Sharing the kinetic energy among the terms of the potential 4√r + 0.5r² + r⁴ in four dimensions

In the continuum in four dimensions, H = −∇² + V(r) (ħ = 1, mass ½), with V(r) = 4√r + 0.5r² + r⁴. Bound the lowest level E for ℓ = 0, ℓ = 2 and ℓ = 4 by splitting H into three one-term problems. Errors, in brackets, are relative to the kinetic energy.

Bounds are rounded outwards (lower ones down, upper ones up), and the scaled levels ε are rounded down. Errors come from the printed numbers.

Give each term a share x of T = −∇². The lowest level of a sum is at least the sum of the lowest levels, which by scaling are 4^(4/5) x^(1/5) ε for 4√r, √0.5 √x ε for 0.5r² and x^(2/3) ε for r⁴. Each ε is the level for coefficients of unit size. It depends on λ, where the centrifugal term is (λ² − ¼)/r². For r², ε = 2 + 2λ. Validated node counts bound ε from below in the other cases. The best shares make ⟨T⟩ equal in the pieces' own ground states. Next, λ²/r² can have its own shares y, so that a piece's kinetic part is proportional to x(−d²/dr² − 1/(4r²)) + yλ²/r², and its own λ is λ√(y/x). The best y make the pieces agree on ⟨1/r²⟩ too. Moments are uncertified, as is a piece's slack, which is its energy in the true state minus its lowest level. Errors are measured from the middle of the true level's interval.

For ℓ = 0, λ = 1, and the true level has 9.78401 < E < 9.78402, ⟨T⟩ ≈ 4.15 and ⟨1/r²⟩ ≈ 2.01. With ε = 2.08626, 4 and 5.39422, equal shares give 5.077 + 1.633 + 2.593, or E ≥ 9.30 (12%), and ⟨T⟩ ≈ 3.05, 2.45 and 5.19. Shares 0.227, 0.117 and 0.656 give 4.7013 + 0.9675 + 4.0725, or E ≥ 9.741 (1.0%), with ⟨T⟩ ≈ 4.14, 4.13 and 4.14, and ⟨1/r²⟩ ≈ 2.29, 2.07 and 1.91. With both kinds of share:
term | x | y | own λ | ε | level | ⟨1/r²⟩ | share of slack
4√r | 0.17 | 0.289 | 1.3038 | 2.22009 | 4.7218 | 2.02 | 71%
0.5r² | 0.11 | 0.123 | 1.0574 | 4.11488 | 0.9650 | 2.02 | 6%
r⁴ | 0.72 | 0.588 | 0.90370 | 5.07727 | 4.0787 | 2.02 | 23%
This sums to E ≥ 9.765 (0.46%), so y removes 56% of the error. The radial function exp(−½(r/b)²) has ⟨H⟩ ≈ 2/b² + 4.53201√b + b² + 6b⁴. At b = 0.692 that is 4.1766 + 3.7700 + 0.4789 + 1.3759, so E ≤ 9.802 (0.43%). The radial function exp(−½(r/b)^2.2) has ⟨H⟩ ≈ 2.3805/b² + 4.35774√b + 0.843117b² + 4.138b⁴. At b = 0.757 that is 4.15410 + 3.79148 + 0.48315 + 1.35886, so E ≤ 9.7876 (0.086%).

For ℓ = 2, λ = 3, and the true level has 18.28673 < E < 18.28674, ⟨T⟩ ≈ 9.28 and ⟨1/r²⟩ ≈ 0.749. With ε = 2.81186, 8 and 12.8431, equal shares give 6.843 + 3.266 + 6.174, or E ≥ 16.28 (22%), and ⟨T⟩ ≈ 4.11, 4.90 and 12.3. Shares 0.12, 0.093 and 0.787 give 5.5780 + 1.7251 + 10.9476, or E ≥ 18.250 (0.40%), with ⟨T⟩ ≈ 9.30, 9.27 and 9.27, and ⟨1/r²⟩ ≈ 0.816, 0.773 and 0.737. With both kinds of share:
term | x | y | own λ | ε | level | ⟨1/r²⟩
4√r | 0.07 | 0.14 | 4.2426 | 3.14896 | 5.60835 | 0.749
0.5r² | 0.078 | 0.0989 | 3.3781 | 8.75619 | 1.72921 | 0.749
r⁴ | 0.852 | 0.7611 | 2.8355 | 12.1756 | 10.94251 | 0.750
This sums to E ≥ 18.2800 (0.073%), so y removes 82% of the error. The radial function r² exp(−½(r/b)^2.3) has ⟨H⟩ ≈ 5.521286/b² + 5.11524√b + 1.45512b² + 10.3145b⁴. At b = 0.771 that is 9.28820 + 4.49152 + 0.86498 + 3.64473, so E ≤ 18.2895 (0.030%).

For ℓ = 4, λ = 5, and the true level has 27.74362 < E < 27.74363, ⟨T⟩ ≈ 15.2 and ⟨1/r²⟩ ≈ 0.495. With ε = 3.33036, 12 and 21.59, equal shares give 8.10 + 4.90 + 10.38, or E ≥ 23.3 (29%), and ⟨T⟩ ≈ 4.86, 7.35 and 20.8. Shares 0.0799, 0.0775 and 0.8426 give 6.0904 + 2.3622 + 19.2605, or E ≥ 27.713 (0.20%), with ⟨T⟩ ≈ 15.2, 15.2 and 15.2, and ⟨1/r²⟩ ≈ 0.526, 0.508 and 0.491. With both kinds of share:
term | x | y | own λ | ε | level | ⟨1/r²⟩
4√r | 0.042 | 0.0891 | 7.2826 | 3.80347 | 6.11615 | 0.495
0.5r² | 0.061 | 0.0816 | 5.7830 | 13.5659 | 2.36918 | 0.495
r⁴ | 0.897 | 0.8293 | 4.8076 | 20.7018 | 19.25468 | 0.495
This sums to E ≥ 27.7400 (0.024%), so y removes 88% of the error. The radial function r⁴ exp(−½(r/b)^2.3) has ⟨H⟩ ≈ 8.67612/b² + 5.63414√b + 2.080828b² + 19.8331b⁴. At b = 0.754 that is 15.26100 + 4.89230 + 1.18298 + 6.41027, so E ≤ 27.7466 (0.020%).